Casimir inequalities for the spin-1 Heisenberg ladder with alternating rungs

Each cell n ∈ ℤ has spins aₙ, bₙ, cₙ and dₙ of length 1 (ħ = 1), and

H = Σₙ [2 (aₙ·cₙ + bₙ·dₙ + cₙ·aₙ₊₁ + dₙ·bₙ₊₁) + 3 aₙ·bₙ + 4 cₙ·dₙ].

Bound the ground-state energy per cell, e, in exact rationals by adding angular momenta.

Bounds and percentage ranges are rounded outwards (lower ends down, upper ends up). The gap and percentages come from the printed bounds.

Averaged over n, let x = ⟨aₙ·cₙ + bₙ·dₙ + cₙ·aₙ₊₁ + dₙ·bₙ₊₁⟩/4, y = ⟨aₙ·bₙ⟩ and z = ⟨cₙ·dₙ⟩, so that e = 8x + 3y + 4z. A block here is two groups of spins, with one coupling inside each and one between them. The pairs in a group of total length A add up to [A(A + 1) − Σs(s + 1)]/2, and groups of lengths A ≥ B have a scalar product in [−B(A + 1), AB]. A block's lowest level, averaged over its images under the lattice's symmetries, is a linear inequality on the means, and a linear program combines these.

Single bonds give x ≥ −2, y ≥ −2 and z ≥ −2, so e ≥ −16 − 6 − 8 = −30.

Blocks of three spins:
- c₁·(a₁ + a₂) ≥ −1×(2 + 1), so x ≥ −3/2 (the last optimum had −2).
- a₁·(b₁ + c₁) ≥ −1×(2 + 1), so x + y ≥ −3 (was −4).
- d₁·(b₁ + c₁) ≥ −1×(2 + 1), so x + z ≥ −3 (was −4).
Then e = x + 3(x + y) + 4(x + z) ≥ −3/2 − 9 − 12 = −45/2 = −22.5. An optimal point is x = −3/2, y = −3/2, z = −3/2.

Blocks of four spins:
- a₂·(c₁ + b₂ + c₂) ≥ −1×(3 + 1), so 2x + y ≥ −4 (was −9/2).
Then e = 2(x + y) + (2x + y) + 4(x + z) ≥ −6 − 4 − 12 = −22. An optimal point is x = −1, y = −2, z = −2. Such blocks of five or six gain nothing in x, y and z alone.

All two-group blocks of up to six among seven consecutive spins (ordered a₁, b₁, c₁, d₁, a₂, …), with 10 unknowns, stay at −22.

From above, take products of blocks in which two groups at full length are coupled to their least total spin. The projection theorem gives the moments, and a bond between blocks has their product. Periods of 1 and 2 cells were searched.
- Single spins, repeated every cell: point a₁, d₁ up and b₁, c₁ down. Then x = −1, y = −1 and z = −1, so e ≤ −15.
- Pairs: nothing lower was found.
- Up to five spins, repeated every cell: couple a₁ + d₁ (spin 2) with b₁ + c₁ (spin 2) to a singlet, so that, for example, ⟨a₁·b₁⟩ = −3/2. Then x = (−2×3/2 + 2×0)/4 = −3/4, y = −3/2 and z = −3/2, so e ≤ −33/2 = −16.5.

Numerically, weighted clusters of 8 spins certify e ≥ −19.830 (0.2 s for the best cluster tried), and a matrix-product state of bond dimension 32 certifies e ≤ −19.323 (1 s). The gap between the rational bounds −22 and −33/2 is 5.50, about 28% of |e| ≈ 19.323. By the numerical bounds, the rational lower bound's own error is 39 to 49% of that gap.

The matrix-product state has x = −1.073, y = −1.518 and z = −1.546 (uncertified). Its excess over −22 is the sum of each inequality's slack times its multiplier:

inequality | slack | multiplier | product
x + y ≥ −3 | 0.409 | 2 | 0.818
2x + y ≥ −4 | 0.336 | 1 | 0.336
x + z ≥ −3 | 0.381 | 4 | 1.524

These products, from the rounded means, add up to 2.678.

With coupling J on the z bonds, e = 8x + 3y + Jz. Other blocks then matter too:
- c₁·(a₁ + d₁ + a₂) ≥ −1×(3 + 1), so 2x + z ≥ −4.

J | optimal x, y, z | e ≥
0 to 1 | −3/2, −1, −1 | −15 − J
1 to 12 | −1, −2, −2 | −14 − 2J